Intermediate Hamiltonians for a Woods–Saxon well

In the continuum in three dimensions, H = −21∇² + V(r), in MeV and fm, with V(r) = −50/(1 + e^((r − 5.5)/0.5)). Bound the lowest level E with ℓ = 2 and with ℓ = 3, by splitting off a solvable Coulomb Hamiltonian H₀ and projecting the rest on N functions. Errors, in brackets, are relative to the binding energy.

Bounds are rounded outwards (lower ones down, upper ones up), and the Sturmians' κ and Z in the safe direction. Errors come from the printed numbers.

Write H = H₀ + W with W > 0. By Cauchy–Schwarz, W ≥ Σ|i⟩(B⁻¹)ᵢⱼ⟨j| for any N functions, where Bᵢⱼ = ⟨i|1/W|j⟩. Bazley takes H₀'s lowest eigenstates, so the levels are bounded below by those of an N×N matrix, but capped at the first level of H₀ that is left out. Ritz's upper bound uses ⟨i|W|j⟩ in place of B⁻¹. Integrals and eigenvalues are enclosed in interval arithmetic, and errors are measured from the middle of a validated node count's interval. The tables give that matrix's lowest eigenvalue, the cap, and the resulting bounds.

For ℓ = 2, −28.3438 < E < −28.3437, and the next level is between −5.308 and −5.307. The base potential −209/r leaves W = 209/r − 50/(1 + e^(2r − 11)). H₀'s levels begin −43681/756, −43681/1344 and about −20.8005, and its first two reduced radial functions are r³e^(−209r/126) and (1 − 209r/504)r³e^(−209r/168). In the first, ⟨1/W⟩ ≈ 0.0326903, whose inverse 30.5901 replaces ⟨W⟩ ≈ 65.8649. For N = 2, with normalized functions, B ≈ [[0.03269031, −0.04011532], [−0.04011532, 0.1514122]] and B⁻¹ ≈ [[45.3266, 12.0089], [12.0089, 9.78613]].
N | matrix's lowest | cap | lower | Ritz | lower, next level
1 | −27.19 | −32.5007 | −32.6 (15%) | 8.1 (129%) | −32.6 (514%)
2 | −30.64 | −20.8005 | −30.7 (8.3%) | −26.9 (5.1%) | −20.9 (294%)
3 | −30.21 | −14.4448 | −30.3 (6.9%) | −27.71 (2.2%) | −14.45 (172%)
4 | −30.16 | −10.6125 | −30.2 (6.5%) | −27.76 (2.1%) | −10.62 (100%)
6 | −30.16 | −6.41990 | −30.2 (6.5%) | −27.76 (2.1%) | −8.34 (57%)
The cap sets the lower bound on E at N = 1.

The deeper base −430/r, tuned for N = 6, has the levels −46225/189, −46225/336 and −1849/21. In its lowest state, ⟨1/W⟩ ≈ 0.002770272, whose inverse 360.975 replaces ⟨W⟩ ≈ 439.163. For N = 2, with normalized functions, B ≈ [[0.002770272, −0.001092205], [−0.001092205, 0.006610606]] and B⁻¹ ≈ [[386.128, 63.7960], [63.7960, 161.812]].
N | matrix's lowest | cap | lower | Ritz | lower, next level
1 | 116.4 | −46225/336 | −138 (387%) | 195 (788%) | −138 (2500%)
2 | −3.77 | −1849/21 | −88.1 (211%) | 9.2 (132%) | −88.1 (1560%)
3 | −27.24 | −46225/756 | −61.2 (116%) | −24.8 (13%) | −61.2 (1050%)
4 | −28.229 | −44.9223 | −45.0 (59%) | −27.48 (3.0%) | −45.0 (748%)
6 | −28.3746 | −27.1752 | −28.375 (0.11%) | −28.23 (0.40%) | −27.2 (412%)
The cap sets the lower bound on E at N = 1, 2, 3 and 4.

Bound Coulomb states are not complete, but the Sturmians Sₙ, which are r³ e^(−κr) times Laguerre polynomials orthonormal in the weight 1/r, are. With a base −Z/r, they make H₀ + 21κ² diagonal, with entries 42κ(n + 3) − Z for n = 0, 1, …. Projecting W on Sₙ/r then proves E ≥ −21κ² if that diagonal plus B⁻¹ is positive, and no omitted entry is negative. Any Z ≥ 199 keeps W positive, and Z is taken about as large as the omitted entries allow. The Ritz column uses its own κ, at which −21κ² is its result. For N = 1, κ = 1.245 and Z = 209 give the entries −52.13 and 0.16, and B⁻¹ ≈ 61.5947 lifts the first to 9.5. For N = 2, κ = 1.182 and Z = 248 give the entries −99.068, −49.424 and 0.22. Then B ≈ [[0.009041286, −0.003187338], [−0.003187338, 0.01048577]], and the sum [[24.8103, 37.6550], [37.6550, 57.3893]] has determinant 5.9.
N | κ | Z | lower | Sturmian Ritz | time
1 | 1.245 | 209 | −32.6 (15%) | −22.7 (20%) | 0.3 s
2 | 1.182 | 248 | −29.34 (3.5%) | −26.3 (7.2%) | 0.8 s
3 | 1.1679 | 294 | −28.65 (1.1%) | −27.1 (4.4%) | 1.1 s
4 | 1.1647 | 342 | −28.49 (0.52%) | −27.87 (1.7%) | 1.6 s
6 | 1.16243 | 439 | −28.377 (0.12%) | −28.16 (0.65%) | 2.6 s
From below, these Sturmians don't beat the best result with six bound states.

For ℓ = 3, −19.2470 < E < −19.2469. With the base −209/r, H₀'s levels begin −43681/1344, −43681/2100 and about −14.4448, and its first two reduced radial functions are r⁴e^(−209r/168) and (1 − 209r/840)r⁴e^(−209r/210). In the first, ⟨1/W⟩ ≈ 0.1226242, whose inverse 8.15500 replaces ⟨W⟩ ≈ 20.4022. For N = 2, with normalized functions, B ≈ [[0.1226242, −0.02296284], [−0.02296284, 0.05342049]] and B⁻¹ ≈ [[8.86890, 3.81230], [3.81230, 20.3581]].
N | matrix's lowest | cap | lower | Ritz
1 | −24.35 | −20.8005 | −24.4 (27%) | −12.0 (38%)
2 | −24.24 | −14.4448 | −24.3 (26%) | −14.0 (27%)
3 | −23.80 | −10.6125 | −23.8 (24%) | −15.4 (20%)
4 | −23.38 | −8.12519 | −23.4 (22%) | −16.3 (15%)
6 | −22.83 | −5.20012 | −22.9 (19%) | −17.1 (11%)

The deeper base −400/r, tuned for N = 6, has the levels −2500/21, −1600/21 and −10000/189. In its lowest state, ⟨1/W⟩ ≈ 0.00647502, whose inverse 154.440 replaces ⟨W⟩ ≈ 188.201. For N = 2, with normalized functions, B ≈ [[0.006475016, −0.002788521], [−0.002788521, 0.01427059]] and B⁻¹ ≈ [[168.630, 32.9509], [32.9509, 76.5129]].
N | matrix's lowest | cap | lower | Ritz
1 | 35.39 | −1600/21 | −76.2 (296%) | 69.2 (460%)
2 | −16.19 | −10000/189 | −53.0 (175%) | −10.7 (44%)
3 | −18.966 | −38.8727 | −38.9 (102%) | −17.8 (7.5%)
4 | −19.2619 | −625/21 | −29.8 (55%) | −18.84 (2.1%)
6 | −19.3143 | −400/21 | −19.315 (0.35%) | −19.12 (0.66%)
The cap sets the lower bound on E at N = 1, 2, 3 and 4.

With Sturmians, the entries are 42κ(n + 4) − Z. For N = 1, κ = 1.031 and Z = 216 give the entries −42.792 and 0.51, and B⁻¹ ≈ 42.8794 lifts the first to 0.087. For N = 2, κ = 0.984 and Z = 247 give the entries −81.688, −40.36 and 0.968. Then B ≈ [[0.012220742, 0.00015528751], [0.00015528751, 0.0068829516]], and the sum [[0.16356, −1.8467], [−1.8467, 104.97]] has determinant 14.
N | κ | Z | lower | Sturmian Ritz | time
1 | 1.031 | 216 | −22.4 (16%) | none found | 0.2 s
2 | 0.984 | 247 | −20.4 (6.0%) | −16.4 (15%) | 0.7 s
3 | 0.97 | 284 | −19.76 (2.7%) | −17.3 (10%) | 1.1 s
4 | 0.964 | 323 | −19.52 (1.4%) | −18.67 (3.0%) | 1.5 s
6 | 0.9592 | 402 | −19.322 (0.39%) | −18.93 (1.6%) | 2.6 s
From below, these Sturmians don't beat the best result with six bound states.